The lowest energy per electron in the pair-hopping model on the Lieb lattice

Spin-½ electrons move on an infinite two-dimensional lattice with sites A, B and C in each cell. Each cell's bonds, with the far end's cell offset in brackets, are A–B, A–C, B–A(1,0), C–A(0,1). Coordination numbers are 4 for A, and 2 for B and C.

  H = Σ_bonds [−t T_ij − W P_ij] + Σ_sites U d_i,

with T_ij = Σ_σ (c†_iσ c_jσ + h.c.), n_i = n_i↑ + n_i↓, d_i = n_i↑ n_i↓ and P_ij = c†_i↑ c†_i↓ c_j↓ c_j↑ + h.c. Here t = 1, W = −2 and U = 2. What is the least x = x_c for which H + xN ≥ 0 at every electron number N? Then −x_c is the infimum of the energy per electron.

Bounds are rounded outwards (lower ones down, upper ones up), and Lanczos's values of Δ up; a tiny safety margin can shift even round values. Percentages come from the printed bounds.

A lower bound on x_c. A pair of energy Δ shows that x_c ≥ −Δ/2. At wave vector k the one-electron levels solve ε³ − (4 + 2 cos k₁ + 2 cos k₂)ε = 0. Apply c†_A↑ c†_A↓, summed over the cells R with phase exp(ik·R) at k = (0, 0), to the empty lattice. Lanczos's recursion from this state has the diagonal elements 2, 3.2, 74/55, −300/187, 2583/1717 and squared couplings 40, 1.76, 1020/121, 8888/867. Two vectors give Δ = 2.6 − √(0.36 + 40) ≤ −3.7529, and further ones −3.9068, −4.1362 and −4.8093.
A larger basis has every configuration, up to translation, that H reaches in a few steps from a pair within one site. With 131 of them, the lowest Δ is about −5.105 at k = (0, 0), −4.927 at (0, π/2), −4.575 at (0, π), −4.939 at (π/3, π/3), −4.476 at (2π/3, 2π/3), −4.358 at (π, π/2) and −3.968 at (π, π). At k = (0, 0) the proved bounds are:
steps | configurations | x_c is at least
1 | 11 | 1.8905
2 | 27 | 1.9999
3 | 51 | 2.1696
4 | 91 | 2.4375
6 | 191 | 2.6304
9 | 399 | 2.7327
12 | 707 | 2.7727
One electron at k = (0, 0) has energy at most −2.8284, so x_c ≥ 2.8284, which is better.

An upper bound. Spread the terms of one cell of H + xN over equivalent places in a cluster operator h. The whole is then a positive sum of symmetric copies of h, so if the empty state is lowest in each, it is an exact ground state. The table has the least x for which this was proved, with each type of term's total shared equally and with the shares optimized. The equivalent sites are B ~ C. Sites are named by position, so B10 is site B of cell (1,0).
row | sites | bonds | equal weights | optimized | excess over 2.8284 | seconds
(a) | A00 B00 | 1 | 2.829 | 2.829 | 0.021% | <0.1
(b) | A00 B00 C00 | 2 | 2.829 | 2.829 | 0.021% | <0.1
(c) | A00 B00 A10 | 2 | 2.829 | 2.829 | 0.021% | <0.1
(d) | B01 C10 A11 B11 | 3 | 2.829 | 2.829 | 0.021% | <0.1
(e) | A00 B00 C00 A01 | 3 | 3.051 | 2.829 | 0.021% | <0.1
(f) | B01 C10 A11 B11 C11 | 4 | 2.829 | 2.829 | 0.021% | <0.1
(g) | A01 B01 C10 A11 B11 C11 | 5 | 3.319 | 2.829 | 0.021% | 0.1
(h) | B00 B01 A10 B10 C10 A11 B11 | 6 | 2.982 | 2.829 | 0.021% | 0.3
(i) | A01 B01 A10 C10 A11 B11 C11 | 6 | 3.488 | 2.829 | 0.021% | 0.4
(j) | A00 B00 C00 A01 B01 A10 C10 A11 | 8 | 2.829 | 2.829 | 0.021% | 2

Row (a), with sites numbered from 1 as listed, has bonds 12. At x = 2.83, take
  h = −4 T_12 + 8 P_12 + 2 d_1 + 4 d_2 + 2.83 n_1 + 5.66 n_2.
With 1, 2, … electrons the lowest levels are all positive: about 0.002, 1.72, 11.06, 22.98. So x_c ≤ 2.83. The table's 2.829 has a separate certificate, not shown, with less rounded coefficients.

Once optimized, all rows tie. Result: 2.8284 ≤ x_c ≤ 2.829. So no larger complex can lie more than 0.0006 per electron below the best of the trial states. The upper bound comes from the separate certificate for row (a).